Testing nine moments of three qubits

X, Y, Z are Pauli matrices. Does any state have these means?
  (a) ⟨X₁⟩ = 0.2, ⟨Z₁⟩ = 0, ⟨X₂X₃⟩ = −0.4, ⟨Y₂Y₃⟩ = 0.6, ⟨Z₂Z₃⟩ = 0.2, ⟨X₁X₂X₃⟩ = −0.4, ⟨X₁Y₂Y₃⟩ = 0.4, ⟨Z₁X₂X₃⟩ = −0.7, ⟨Z₁Y₂Y₃⟩ = 0.4
  (b) ⟨X₁⟩ = 0.1, ⟨Z₁⟩ = 0.7, ⟨X₂X₃⟩ = 0.1, ⟨Y₂Y₃⟩ = −0.1, ⟨Z₂Z₃⟩ = −0.7, ⟨X₁X₂X₃⟩ = −0.3, ⟨X₁Y₂Y₃⟩ = −0.5, ⟨Z₁X₂X₃⟩ = −0.1, ⟨Z₁Y₂Y₃⟩ = 0.1
  (c) ⟨X₁⟩ = 0.7, ⟨Z₁⟩ = 0, ⟨X₂X₃⟩ = 0.1, ⟨Y₂Y₃⟩ = −0.3, ⟨Z₂Z₃⟩ = 0.8, ⟨X₁X₂X₃⟩ = −0.2, ⟨X₁Y₂Y₃⟩ = 0.4, ⟨Z₁X₂X₃⟩ = −0.5, ⟨Z₁Y₂Y₃⟩ = 0.5
  (d) ⟨X₁⟩ = 0, ⟨Z₁⟩ = −0.7, ⟨X₂X₃⟩ = 0, ⟨Y₂Y₃⟩ = 0.2, ⟨Z₂Z₃⟩ = 0.1, ⟨X₁X₂X₃⟩ = 0.1, ⟨X₁Y₂Y₃⟩ = −0.2, ⟨Z₁X₂X₃⟩ = 0.4, ⟨Z₁Y₂Y₃⟩ = 0.5

(a) For A = x₁·iY₂X₃ + x₂·Z₃ + x₃·X₁Z₃ + x₄·Z₁Z₃ + x₅·iX₂Y₃ with real x, every state has ⟨A†A⟩ = xᵀMx ≥ 0. Here Mᵢⱼ is the real part of ⟨Oᵢ†Oⱼ⟩, for the operators O in A:
  M₁₁ = 1; M₁₂ = −⟨Y₂Y₃⟩; M₁₃ = −⟨X₁Y₂Y₃⟩; M₁₄ = −⟨Z₁Y₂Y₃⟩; M₁₅ = ⟨Z₂Z₃⟩
  M₂₂ = 1; M₂₃ = ⟨X₁⟩; M₂₄ = ⟨Z₁⟩; M₂₅ = ⟨X₂X₃⟩
  M₃₃ = 1; M₃₄ = 0; M₃₅ = ⟨X₁X₂X₃⟩
  M₄₄ = 1; M₄₅ = ⟨Z₁X₂X₃⟩
  M₅₅ = 1
With the given numbers, M = [[1, −0.6, −0.4, −0.4, 0.2], [−0.6, 1, 0.2, 0, −0.4], [−0.4, 0.2, 1, 0, −0.4], [−0.4, 0, 0, 1, −0.7], [0.2, −0.4, −0.4, −0.7, 1]]. No principal 2 × 2 minor is negative. Completing squares,
  10xᵀMx = (1/10)(−4x₁ + 10x₄ − 7x₅)² + (2/5)(−3x₁ + 5x₂ + x₃ − 2x₅)² + (1/30)(12x₁ − 7x₃ − 8x₅)² + (1/1230)(−152x₃ + 41x₅)² − (887/82)x₃².

The squared forms are independent, so a negative coefficient makes xᵀMx negative for some x, and no state has these means. For example, A = 2iY₂X₃ + 2Z₃ + X₁Z₃ + 2Z₁Z₃ + 2iX₂Y₃ demands 17 − 8⟨Y₂Y₃⟩ − 4⟨X₁Y₂Y₃⟩ − 8⟨Z₁Y₂Y₃⟩ + 8⟨Z₂Z₃⟩ + 4⟨X₁⟩ + 8⟨Z₁⟩ + 8⟨X₂X₃⟩ + 4⟨X₁X₂X₃⟩ + 8⟨Z₁X₂X₃⟩ ≥ 0, but 17 − 8·0.6 − 4·0.4 − 8·0.4 + 8·0.2 + 4·0.2 + 8·(−0.4) + 4·(−0.4) + 8·(−0.7) = −0.6.

(b) With the given numbers, M = [[1, 0.1, 0.5, −0.1, −0.7], [0.1, 1, 0.1, 0.7, 0.1], [0.5, 0.1, 1, 0, −0.3], [−0.1, 0.7, 0, 1, −0.1], [−0.7, 0.1, −0.3, −0.1, 1]]. Completing squares,
  10xᵀMx = (1/10)(5x₁ + x₂ + 10x₃ − 3x₅)² + (1/10)(−x₁ + 7x₂ + 10x₄ − x₅)² + (1/125)(6x₁ + 25x₂ + 10x₅)² + (1/5125)(−152x₁ + 205x₅)² + (2669/1025)x₁².

No square has a negative coefficient, which proves nothing by itself. But the means are those of |↑↑↑⟩ + 4|↑↓↑⟩ + |↓↑↑⟩ − |↓↑↓⟩ + |↓↓↓⟩ (with Z = 1 on ↑), of squared norm 20.

(c) With the given numbers, M = [[1, 0.3, −0.4, −0.5, 0.8], [0.3, 1, 0.7, 0, 0.1], [−0.4, 0.7, 1, 0, −0.2], [−0.5, 0, 0, 1, −0.5], [0.8, 0.1, −0.2, −0.5, 1]]. Completing squares,
  10xᵀMx = (5/2)(−x₁ + 2x₄ − x₅)² + (1/10)(3x₁ + 10x₂ + 7x₃ + x₅)² + (1/510)(−61x₁ + 51x₃ − 27x₅)² + (1/6902)(67x₁ + 203x₅)² − (820/609)x₁².

No state has these means: A = 2iY₂X₃ − 2Z₃ + 2X₁Z₃ + Z₁Z₃ − iX₂Y₃ demands 14 + 8⟨Y₂Y₃⟩ − 8⟨X₁Y₂Y₃⟩ − 4⟨Z₁Y₂Y₃⟩ − 4⟨Z₂Z₃⟩ − 8⟨X₁⟩ − 4⟨Z₁⟩ + 4⟨X₂X₃⟩ − 4⟨X₁X₂X₃⟩ − 2⟨Z₁X₂X₃⟩ ≥ 0, but 14 + 8·(−0.3) − 8·0.4 − 4·0.5 − 4·0.8 − 8·0.7 + 4·0.1 − 4·(−0.2) − 2·(−0.5) = −0.2.

(d) With the given numbers, M = [[1, −0.2, 0.2, −0.5, 0.1], [−0.2, 1, 0, −0.7, 0], [0.2, 0, 1, 0, 0.1], [−0.5, −0.7, 0, 1, 0.4], [0.1, 0, 0.1, 0.4, 1]]. Completing squares,
  10xᵀMx = (1/10)(−2x₁ + 10x₂ − 7x₄)² + (1/10)(2x₁ + 10x₃ + x₅)² + (2/115)(23x₁ − 16x₄ + 2x₅)² + (1/34270)(149x₄ + 1048x₅)² − (6621/298)x₅².

No state has these means: A = iY₂X₃ + 2Z₃ + 2Z₁Z₃ − iX₂Y₃ demands 10 − 4⟨Y₂Y₃⟩ − 4⟨Z₁Y₂Y₃⟩ − 2⟨Z₂Z₃⟩ + 8⟨Z₁⟩ − 4⟨X₂X₃⟩ − 4⟨Z₁X₂X₃⟩ ≥ 0, but 10 − 4·0.2 − 4·0.5 − 2·0.1 + 8·(−0.7) − 4·0.4 = −0.2.